60 + 12 unequal charges on the sphere S² with the Gaussian core exp(−3r²)

72 classical particles lie on the unit sphere in ℝ³: 60 of kind A with charge q = 1 and 12 of kind B with charge q = 3. A pair at chord distance r has the energy qq′ times exp(−3r²). Enclose the lowest total energy E₀.

Bounds are rounded outwards (lower ones down, upper ones up). Unless stated otherwise, gaps come from the printed bounds.

With t = x·y = 1 − r²/2, two unit charges have f(t) = exp(6t − 6). The zonal polynomials of S² are P₁ = t, P₂ = (3t² − 1)/2, P₃ = (5t³ − 3t)/2, P₄ = (35t⁴ − 30t² + 3)/8, … By the addition theorem, Σ_ij z_i z_j P_k(t_ij) ≥ 0 for any weights z.

First take z = q. Then any h = Σ c_k P_k ≤ f with c₁, c₂, … ≥ 0 gives E₀ ≥ [9216c₀ − 168h(1)]/2, as Σq = 96 and Σq² = 168. That is the Delsarte–Yudin problem for M = 384/7 ≈ 54.857 equal particles. If their low multipoles vanished, a particle's partners would have Σ t^j = M⟨t^j⟩ − 1, with the uniform average ⟨t^j⟩, that is −1, 17.2857, −1, 9.9714, −1, 6.8367, … The best h of degree m touches f at the nodes t of their Gauss or Radau rule, with weights w, and proves 84 Σ w f. The table skips some m, and uses the unrounded t and w.
m | t (w) | f(t) | lower bound
1 | −0.019 (53.86) | 0.002217 | 10
2 | −1 (13.45), 0.308 (40.41) | 6.144×10⁻⁶, 0.01574 | 53
3 | −0.586 (26.88), 0.547 (26.98) | 7.371×10⁻⁵, 0.06583 | 149
4 | −1 (5.97), −0.305 (27.52), 0.656 (20.37) | 6.144×10⁻⁶, 0.0003977, 0.1268 | 217.9
5 | −0.780 (14.89), −0.023 (23.84), 0.737 (15.13) | 2.303×10⁻⁵, 0.002162, 0.2065 | 266.8
12 | −1 (0.96), −0.875 (5.66), −0.599 (9.23), −0.220 (11.27), 0.199 (11.37), 0.585 (9.48), 0.869 (5.89) | 6.144×10⁻⁶, 1.304×10⁻⁵, 6.805×10⁻⁵, 0.0006619, 0.008172, 0.08279, 0.4563 | 300.000

A single h touches f at the same t for all pairs, whatever their charges. Instead give pairs of the kinds a and b their own h_ab = c_ab + Σ G_k[a, b] P_k ≤ f. If the matrices G_k are positive semidefinite, each multipole term T_k = ½ Σ_ij q_i q_j G_k[a_i, a_j] P_k(t_ij) is nonnegative, and E is a constant plus Σ_pairs qq′(f − h_ab) + Σ T_k. A certificate of degree 4, checked in interval arithmetic, is
h_AA = 0.05875 + 0.1718 P₁ + 0.1904 P₂ + 0.15 P₃ + 0.0726 P₄
h_AB = 0.05798 + 0.1616 P₁ + 0.1768 P₂ + 0.1334 P₃ + 0.0602 P₄
h_BB = 0.0565 + 0.1521 P₁ + 0.1643 P₂ + 0.1194 P₃ + 0.0507 P₄
The G_k pass an exact positivity test, with determinants 1.6×10⁻⁵, 2.4×10⁻⁵, 0.00011, 5.7×10⁻⁵. The constant is qq′c_ab for each pair, less ½q² Σ_k G_k[a, a] for each particle:
E₀ ≥ 1770 × 0.05875 + 2160 × 0.05798 + 594 × 0.0565 − 30 × 0.5848 − 54 × 0.4865 = 218.9703.

Semidefinite programs give the best certificates. The middle columns are the dual optimum's nearest shell with at least 0.05 partners, as t (partners), and are uncertified.
degree | A around A | A around B | B around B | lower bound | seconds
1 | −0.004 (59) | −0.024 (60) | −0.043 (11) | 10 | 0.07
2 | 0.328 (44.81) | 0.301 (43.99) | 0.274 (8.65) | 53 | 0.1
4 | 0.682 (23.69) | 0.644 (20.12) | 0.609 (5.21) | 219.0 | 0.2
9 | 0.891 (9.63) | 0.797 (3.56) | 0.778 (4.38) | 299.969 | 0.5
15 | 1 (0.77) | 0.79 (2.93) | 0.782 (4.51) | 300.1955 | 0.9
24 | 1 (0.7) | 0.796 (2.73) | 0.781 (4.57) | 300.1969 | 1.3

The best of 177 numerical descents has its nearest pairs in these ranges (up to four in a row).
pairs | t (partners) | energy of all such pairs
A around A | 1 to −1 (59) | 161.26322
A around B | 0.83 to −1 (60) | 96.44676
B around B | 0.78 to 0.75 (2.83), 0.38 to 0.3 (2.17), 0.23 to 0.15 (0.83), −0.07 (0.17) | 42.55643
So 300.1969 ≤ E₀ ≤ 300.2665. Relative to the correlation energy (the 76.73 saved over random positions), the gap is 0.35% with a single h of degree 12, and with matrices 378% at degree 1, 322% at 2, 106% at 4, 0.39% at 9, 0.093% at 15 and 0.091% at 24.

From unrounded values, the last gap comes from f − h on BB pairs (19%), f − h on AB pairs (15%), T₇ (14%), T₁₀ (12%) and other terms, each no larger (40% in all). In the degree-24 certificate, the top eigenvectors of G₁, G₂, …, times the charges, weight a B 2.99, 2.98, 2.97, 2.96, 2.92, 2.85, 2.7, 2.31 times as much as an A, against the charge ratio 3.